Three-photon Rabi model with a Kerr term: bounds on ⟨σz⟩

A doublet (σz = ±1, σ₊ = σ₋† = |↑⟩⟨↓|) couples to an untruncated oscillator a. In units of a's quantum,
H = a†a + σz + 0.1a†²a² + 0.02(a³ + a†³)(σ₊ + σ₋).
Enclose ⟨σz⟩ in the lowest of the states that H connects to |0,↓⟩ (no quanta).

Bounds are rounded outwards (lower ones down, upper ones up), and pivots are rounded down. Widths come from the printed numbers.

a³σ₊ annihilates |0,↓⟩, and a†³σ₊ and a†³σ₋ alternately generate |0,↓⟩, |3,↑⟩, |6,↓⟩, |9,↑⟩, |12,↓⟩, …. In this chain d(n) = ⟨n|H|n⟩ and β(n) = ⟨n−1|H|n⟩², counting sites from 0.
|6j,↓⟩: d(2j) = 6j − 1 + 0.1(6j)(6j−1) = 3.6j² + 5.4j − 1, β(2j) = 0.0004(6j)(6j−1)(6j−2).
|6j+3,↑⟩: d(2j+1) = (6j+3) + 1 + 0.1(6j+3)(6j+2) = 3.6j² + 9j + 4.6, β(2j+1) = 0.0004(6j+3)(6j+2)(6j+1).
Thus d = −1, 4.6, 8, 17.2, 24.2, 37, 47.6, 64, … and β = 0, 0.0024, 0.048, 0.2016, 0.528, 1.092, 1.9584, 3.192, ….

The lowest state is a trial state for H + εσz, whose lowest level therefore obeys E(ε) ≤ E(0) + ε⟨σz⟩. So E(0) is needed from above, and E(±ε) from below. The state ψ = (100, −1) has Σψ² = 10001 and Σdψ² = −10000 + 4.6 = −9995.4, and the links subtract 2(100√0.0024) ≥ 9.7, so ⟨H⟩ ≤ (−9995.4 − 9.7)/10001 ≤ −1.0004. Its own value of σz, (−10000 + 1)/10001 ≈ −1.00, is no bound.

For ε = 0.05, d(2j) = 3.6j² + 5.4j − 1.05 and d(2j+1) = 3.6j² + 9j + 4.65. For any weight q > 0, a link can lower the energy by at most qψ(n)² + (β/q)ψ(n−1)², by a completed square. So H ≥ diag R, with R(n) = d(n) − q(n) − β(n+1)/q(n+1) and q(0) = 0. The weights q(2j) = 0.1(6j)(6j−1) and q(2j+1) = 0.1(6j+3)(6j+2) give
R(2j) = 3.6j² + 5.4j − 1.05 − 0.1(6j)(6j−1) − 0.004(6j+1) = 5.976j − 1.054,
R(2j+1) = 3.6j² + 9j + 4.65 − 0.1(6j+3)(6j+2) − 0.004(6j+4) = 5.976j + 4.034.
Beyond site 3, R(n) ≥ R(4) = 10.898 ≥ x = −1.0506, so there the pivots of H − x, eliminated inwards by p(n) = d(n) − x − β(n+1)/p(n+1), are at least q(n). From q(4) = 13.2, rounding down:
p(3): 18.3006 − 0.528/13.2 → 18.2606
p(2): 9.0006 − 0.2016/18.2606 → 8.9895
p(1): 5.7006 − 0.048/8.9895 → 5.6952
p(0): 0.0006 − 0.0024/5.6952 → 0.0001
All are positive, so E(0.05) ≥ −1.0506.

For ε = −0.05, d(2j) = 3.6j² + 5.4j − 0.95 and d(2j+1) = 3.6j² + 9j + 4.55. The same q gives R(2j) = 5.976j − 0.954 and R(2j+1) = 5.976j + 3.934. Beyond site 3, R(n) ≥ R(4) = 10.998 ≥ x = −0.9506, and from q(4) = 13.2:
p(3): 18.1006 − 0.528/13.2 → 18.0606
p(2): 9.0006 − 0.2016/18.0606 → 8.9894
p(1): 5.5006 − 0.048/8.9894 → 5.4952
p(0): 0.0006 − 0.0024/5.4952 → 0.0001
So E(−0.05) ≥ −0.9506.

Hence ⟨σz⟩ ≥ (−1.0506 + 1.0004)/0.05 = −1.004 (which is trivial) and ⟨σz⟩ ≤ (−1.0004 + 0.9506)/0.05 = −0.996. With more digits in the energies:
last site kept | ε | lower | upper | width/range of σz
1 | ±0.1 | −0.999864 | −0.999828 | 1.8e-5
1 | ±0.01 | −0.99997 | −0.99972 | 1.3e-4
1 | ±0.001 | −1.0011 | −0.9986 | 0.0013
3 | ±0.1 | −0.999852 | −0.999840 | 6.0e-6
3 | ±0.01 | −0.9998473 | −0.9998461 | 6.0e-7
3 | ±0.001 | −0.99984690 | −0.99984650 | 2.0e-7
5 | ±0.1 | −0.999852 | −0.999840 | 6.0e-6
5 | ±0.01 | −0.9998473 | −0.9998461 | 6.0e-7
5 | ±0.001 | −0.99984690 | −0.99984650 | 2.0e-7

The curvature −E″(0) ≈ 1.1e-4 adds about 1.1e-4|ε| to the width at small ε, while errors in the energies are divided by |ε|. From the row with last site 5 and ε = ±0.001, −0.99984690 ≤ ⟨σz⟩ ≤ −0.99984650.